CH₂⁷⁺ as an equilateral triangle, lowest π state: a lower bound from the local energy of a combination of Slater functions

An electron moves around these fixed nuclei, with positions (x, y, z) in bohr:
  1: charge 6 at (0.006, 0, 0)
  2: charge 1 at (−0.6, 0.35, 0)
  3: charge 1 at (−0.6, −0.35, 0)
E is the lowest level that is odd in z. In atomic units, without the constant repulsion between the nuclei, H = −∇²/2 + V, where V is the sum over the nuclei of −(charge)/(distance from the nucleus). The lowest such state is χ = z times a positive function, as it has no nodes beyond those that its symmetry forces. Since ∇²χ = 0, ∇²(χf) = χΔf, where Δf = ∇²f + 2∇χ·∇f/χ.
A variational calculation with many Gaussians gives E ≈ −6.715 (computed). The task is to prove a lower bound without a basis set.

Terms that are alike share a coefficient, and are written as sums:
  Σ is over all the nuclei
  Σ_A is over nucleus 1
  Σ_B is over nuclei 2 and 3
  Σ_K is over the pairs (1, 2) and (1, 3), 0.70 apart
  Σ_L is over the pair (2, 3), 0.70 apart
Inside a sum, a is the electron's distance from the first nucleus and b from the second. So |∇a| = 1 and Δa = 4/a, and c = ∇a·∇b is the cosine of the angle between the directions to the two nuclei. Also r² = x² + y² + z².

For a positive function P, which may have cusps but no kink across a surface, the local energy of φ = χP is
  W = Hφ/φ = V − ΔP/(2P).
For any state ψ of this symmetry, integration by parts gives ⟨ψ|H − W|ψ⟩ = ∫|∇ψ − ψ∇φ/φ|²/2 ≥ 0, so E ≥ inf W (Barta's inequality). If P is a linear combination of fixed functions, W ≥ a given bound is one linear constraint on the coefficients for each point, so the best bound comes from linear programs, and needs no integrals. Only a few constraints are active. Adding a multiple of f to P changes W at the rate ((V − W)f − Δf/2)/P. The sum of these rates, weighted by the active constraints' Lagrange multipliers, is the rate at which the best bound starts to change, so it gives the coefficient's sign. The exception is an f that outgrows P far away, as a negative coefficient would then make P negative. Limits are for ε → 0⁺. Where W diverges, the constraint is that its leading coefficient is not negative, and the rates are those of that coefficient. The rates use the printed coefficients. Multipliers and optimized values are only computed. The multipliers add up to 1, apart from those where W diverges, and negligible ones are left out. “Proved” means that P > 0 and W ≥ the bound were verified for all configurations by interval arithmetic on boxes, with 1/r as a coordinate far away, and with each pole bounded through its coefficient. Proved bounds are rounded down, and the gaps and their percentages come from the bounds and E as printed.

Far away, W tends to −k²/2 if P falls off as exp(−kr), so the bound can only approach E if k ≤ √(−2E) ≈ 3.66. Start with equal orbitals on all the nuclei, P = Σ(exp(−3.1a)). At a nucleus, W has a pole with coefficient 6.2/P minus the charge. For one nucleus of each kind:
  nucleus 1: P ≈ 1.228, coefficient −0.951
  nucleus 2: P ≈ 1.228, coefficient 4.049
A negative pole leaves W unbounded below, so this gives no bound.

Each new term comes from a scan of simple ones, with exponents and constants sized from the variational calculation. Every candidate in turn is added, with all the coefficients roughly optimized, and is set aside if that fails or makes them very large. One of the rest is picked by how close its bound comes to the computed E, with a penalty for a long formula. The other candidates shown are sampled afterwards, favouring those that gain, but leaving out any that beat it or nearly tie. Pairs of the candidates shown are tried too, though some may be skipped. A pair is kept only if it looks clearly better than those tried that include the term picked and have no tiny coefficient. The search also tries dropping a term that it added earlier. These tries are reported only when they are adopted.

Round 1. About 80 candidates are tried for a term βf, including these:
  f = Σ_K(exp(−3.1a)/(2 + b)), Δf = Σ_K((−12.4/(a(2 + b)) + 9.61/(2 + b) − 4/(b(2 + b)²) + 6.2c/(2 + b)² + 2/(2 + b)³) exp(−3.1a)).
  f = Σ_K((b² − a²) exp(−6b)), Δf = Σ_K((24a²/b − 48b − 36a² + 24ac + 36b²) exp(−6b)).
  f = Σ_K((b² − a²) exp(−10b)), Δf = Σ_K((40a²/b − 80b − 100a² + 40ac + 100b²) exp(−10b)).
  f = Σ_A(exp(−3.1a)), Δf = Σ_A((9.61 − 12.4/a) exp(−3.1a)).
With all the coefficients optimized again:
  f | best β | bound
  Σ_K(exp(−3.1a)/(2 + b)) | 21 | −7.2
  Σ_K((b² − a²) exp(−6b)) | −13 | −31.6
  Σ_K((b² − a²) exp(−10b)) | −220 | −156.9
  Σ_A(exp(−3.1a)) | 13 | −9.3
Keep Σ_K(exp(−3.1a)/(2 + b)), so that P = Σ(exp(−3.1a)) + β Σ_K(exp(−3.1a)/(2 + b)).
With β = 20, E ≥ −7.24 is proved, which leaves a gap of 0.53 to the computed E.
At the optimum, the active constraint is:
  (1) (−0.5, 0, 0.3), 0.47 from nuclei 2 and 3: multiplier 1

Round 2. About 80 candidates are tried for a term γf, including these:
  f = Σ_L((a − b) exp(−3.1a) + (b − a) exp(−3.1b)), Δf = Σ_L((4/a − 12.4(a − b)/a − 4/b + 6.2(c − 1) + 9.61(a − b)) exp(−3.1a) + (−4/a + 4/b − 12.4(b − a)/b + 6.2(c − 1) + 9.61(b − a)) exp(−3.1b)).
  f = Σ_K(b² exp(−3.1a)), Δf = Σ_K((10 − 12.4b²/a + 9.61b² − 12.4bc) exp(−3.1a)). It outgrows P far away, so on its own it needs γ ≥ 0.
  f = Σ_K(exp(−1.55a − 1.55b)), Δf = Σ_K((−6.2/a − 6.2/b + 4.805(1 + c)) exp(−1.55a − 1.55b)).
  f = Σ_K(b exp(−3.1a)), Δf = Σ_K((4/b − 12.4b/a + 9.61b − 6.2c) exp(−3.1a)). It outgrows P far away, so on its own it needs γ ≥ 0.
  f = Σ_K((b − a) exp(−3.1b)), Δf = Σ_K((−4/a + 4/b − 12.4(b − a)/b + 6.2(c − 1) + 9.61(b − a)) exp(−3.1b)).
With all the coefficients optimized again:
  f | rate at (1) | best γ | bound
  Σ_L((a − b) exp(−3.1a) + (b − a) exp(−3.1b)) | 0.49 | 0.59 | −7.05
  Σ_K(b² exp(−3.1a)) | −0.49 | no gain (meaning under about 1% of what is left to gain)
  Σ_K(exp(−1.55a − 1.55b)) | 0.22 | 1.8 | −7.07
  Σ_K(b exp(−3.1a)) | −0.45 | no gain
  Σ_K((b − a) exp(−3.1b)) | 0.24 | 0.75 | −7.00
Some of their pairs, including the one that looked best, as γf + δg:
  f | g | best γ, δ | bound
  Σ_K(exp(−1.55a − 1.55b)) | Σ_K((b − a) exp(−3.1b)) | 0.15, 0.74 | −6.99
  Σ_L((a − b) exp(−3.1a) + (b − a) exp(−3.1b)) | Σ_K((b − a) exp(−3.1b)) | 0.026, 0.73 | −7.00
  Σ_L((a − b) exp(−3.1a) + (b − a) exp(−3.1b)) | Σ_K(exp(−1.55a − 1.55b)) | 0.68, 1.3 | −6.97
  Σ_K(b² exp(−3.1a)) | Σ_K(b exp(−3.1a)) | 0.12, −1.3 | −6.95
Keep Σ_K(b² exp(−3.1a)) and Σ_K(b exp(−3.1a)), so that P = Σ(exp(−3.1a)) + β Σ_K(exp(−3.1a)/(2 + b)) + γ Σ_K(b² exp(−3.1a)) + δ Σ_K(b exp(−3.1a)).
With δ = −1.3, γ = 0.12 and β = 28, E ≥ −6.96 is proved, which leaves a gap of 0.25.
At the optimum, the active constraints are:
  (1) (−0.5, 0, 0.5), 0.62 from nuclei 2 and 3: multiplier 0.6091
  (2) (0.4, 0, 0), 0.39 from nucleus 1: multiplier 0.39
  (3) (4.5, 0, 0), 4.5 from nucleus 1: multiplier 0.0009

Round 3. So far k = 3.1. Try other values in P = Σ(exp(−ka)) + β Σ_K(exp(−ka)/(2 + b)) + γ Σ_K(b² exp(−ka)) + δ Σ_K(b exp(−ka)), optimizing the coefficients for each:
  k = 2.6: no bound
  k = 2.9: no bound
  k = 3.1: −6.947
  k = 3.4: −7.257
  k = 3.6: −7.510
So k stays at 3.1.

Round 4. About 80 candidates are tried for a term ηf, including these:
  f = Σ_L((a − b) exp(−3.1a) + (b − a) exp(−3.1b)).
  f = Σ_A(exp(−3.1a)/(2 + a)), Δf = Σ_A((−12.4/(a(2 + a)) + 9.61/(2 + a) − 4/(a(2 + a)²) + 6.2/(2 + a)² + 2/(2 + a)³) exp(−3.1a)).
  f = Σ_K((a − b)² exp(−1.55a − 1.55b)), Δf = Σ_K((8(a − b)/a − 6.2(a − b)²/a − 8(a − b)/b − 6.2(a − b)²/b + 4(1 − c) + 4.805(1 + c)(a − b)²) exp(−1.55a − 1.55b)).
  f = Σ_L((a + b) exp(−1.55a − 1.55b)), Δf = Σ_L((4/a − 6.2(a + b)/a + 4/b − 6.2(a + b)/b − 6.2(1 + c) + 4.805(1 + c)(a + b)) exp(−1.55a − 1.55b)).
One more from the sample is left out, because its weighted sum of rates is unreliable.
With all the coefficients optimized again:
  f | rates at (1), (2), (3) | weighted sum | best η | bound
  Σ_L((a − b) exp(−3.1a) + (b − a) exp(−3.1b)) | 0.23, 0.010, 0.0040 | 0.14 | 0.56 | −6.887
  Σ_A(exp(−3.1a)/(2 + a)) | −0.017, 0.035, 0.097 | 0.0034 | 1.3 | −6.944
  Σ_K((a − b)² exp(−1.55a − 1.55b)) | −0.099, 0.098, 0.25 | −0.022 | no gain
  Σ_L((a + b) exp(−1.55a − 1.55b)) | 0.015, −0.12, 1.5 | −0.036 | no gain
Keep Σ_L((a − b) exp(−3.1a) + (b − a) exp(−3.1b)), so that P = Σ(exp(−3.1a)) + β Σ_K(exp(−3.1a)/(2 + b)) + γ Σ_K(b² exp(−3.1a)) + δ Σ_K(b exp(−3.1a)) + η Σ_L((a − b) exp(−3.1a) + (b − a) exp(−3.1b)).
With η = 0.55, δ = −1, γ = 0.08 and β = 29, E ≥ −6.891 is proved, which leaves a gap of 0.18.

Round 5. About 70 candidates are tried for a term ζf, including these:
  f = Σ_K(exp(−2.48a − 0.62b)), Δf = Σ_K((−9.92/a − 2.48/b + 0.3844(17 + 8c)) exp(−2.48a − 0.62b)).
  f = exp(−6√(0.5 + r²)), Δf = (36r²/(0.5 + r²) + 6r²/((0.5 + r²)√(0.5 + r²)) − 30/√(0.5 + r²)) exp(−6√(0.5 + r²)).
  f = Σ_B(a³ exp(−3.1a)), Δf = Σ_B((18a − 31a² + 9.61a³) exp(−3.1a)). It outgrows P far away, so ζ ≥ 0.
  f = Σ_L(ab exp(−3a − 3b)), Δf = Σ_L((4a/b + 4b/a − 6a(3 + c) − 6b(3 + c) + 2c + 18ab(1 + c)) exp(−3a − 3b)).
  f = Σ_L(ab exp(−5a − 5b)), Δf = Σ_L((4a/b + 4b/a − 10a(3 + c) − 10b(3 + c) + 2c + 50ab(1 + c)) exp(−5a − 5b)).
  f = x² exp(−3.1√(0.5 + r²))/(0.5 + r²), Δf = (2/(0.5 + r²) − 27.9x²/((0.5 + r²)√(0.5 + r²)) − 18x²/(0.5 + r²)² + 9.61r²x²/(0.5 + r²)² + 15.5r²x²/((0.5 + r²)²√(0.5 + r²)) + 8r²x²/(0.5 + r²)³) exp(−3.1√(0.5 + r²)).
  f = Σ_K((a − b) exp(−3.1a)), Δf = Σ_K((4/a − 12.4(a − b)/a − 4/b + 6.2(c − 1) + 9.61(a − b)) exp(−3.1a)).
With all the coefficients optimized again:
  f | best ζ | bound
  Σ_K(exp(−2.48a − 0.62b)) | no gain
  exp(−6√(0.5 + r²)) | 8.5 | −6.881
  Σ_B(a³ exp(−3.1a)) | no gain
  Σ_L(ab exp(−3a − 3b)) | 12 | −6.867
  Σ_L(ab exp(−5a − 5b)) | −13 | −6.885
  x² exp(−3.1√(0.5 + r²))/(0.5 + r²) | 1.6 | −6.873
  Σ_K((a − b) exp(−3.1a)) | −0.13 | −6.883
Some of their pairs, including the one that looked best, as ζf + κg:
  f | g | best ζ, κ | bound
  Σ_L(ab exp(−3a − 3b)) | Σ_L(ab exp(−5a − 5b)) | 10, −13 | −6.859
  Σ_L(ab exp(−5a − 5b)) | x² exp(−3.1√(0.5 + r²))/(0.5 + r²) | −21, 1.7 | −6.863
  exp(−6√(0.5 + r²)) | Σ_L(ab exp(−5a − 5b)) | 9.7, −19 | −6.875
  Σ_K(exp(−2.48a − 0.62b)) | Σ_K((a − b) exp(−3.1a)) | 24, −9.9 | −6.813
Keep Σ_K(exp(−2.48a − 0.62b)) and Σ_K((a − b) exp(−3.1a)), so that P = Σ(exp(−3.1a)) + β Σ_K(exp(−3.1a)/(2 + b)) + γ Σ_K(b² exp(−3.1a)) + δ Σ_K(b exp(−3.1a)) + η Σ_L((a − b) exp(−3.1a) + (b − a) exp(−3.1b)) + ζ Σ_K(exp(−2.48a − 0.62b)) + κ Σ_K((a − b) exp(−3.1a)).
With κ = −10, ζ = 24, η = 0.58, δ = −9, γ = 0.9 and β = 25, E ≥ −6.815 is proved, which leaves a gap of 0.10.

In all, P = Σ(exp(−3.1a)) + 25 Σ_K(exp(−3.1a)/(2 + b)) + 0.9 Σ_K(b² exp(−3.1a)) − 9 Σ_K(b exp(−3.1a)) + 0.58 Σ_L((a − b) exp(−3.1a) + (b − a) exp(−3.1b)) + 24 Σ_K(exp(−2.48a − 0.62b)) − 10 Σ_K((a − b) exp(−3.1a))
gives E ≥ −6.815. The gap is 1.5% of the binding energy, −E.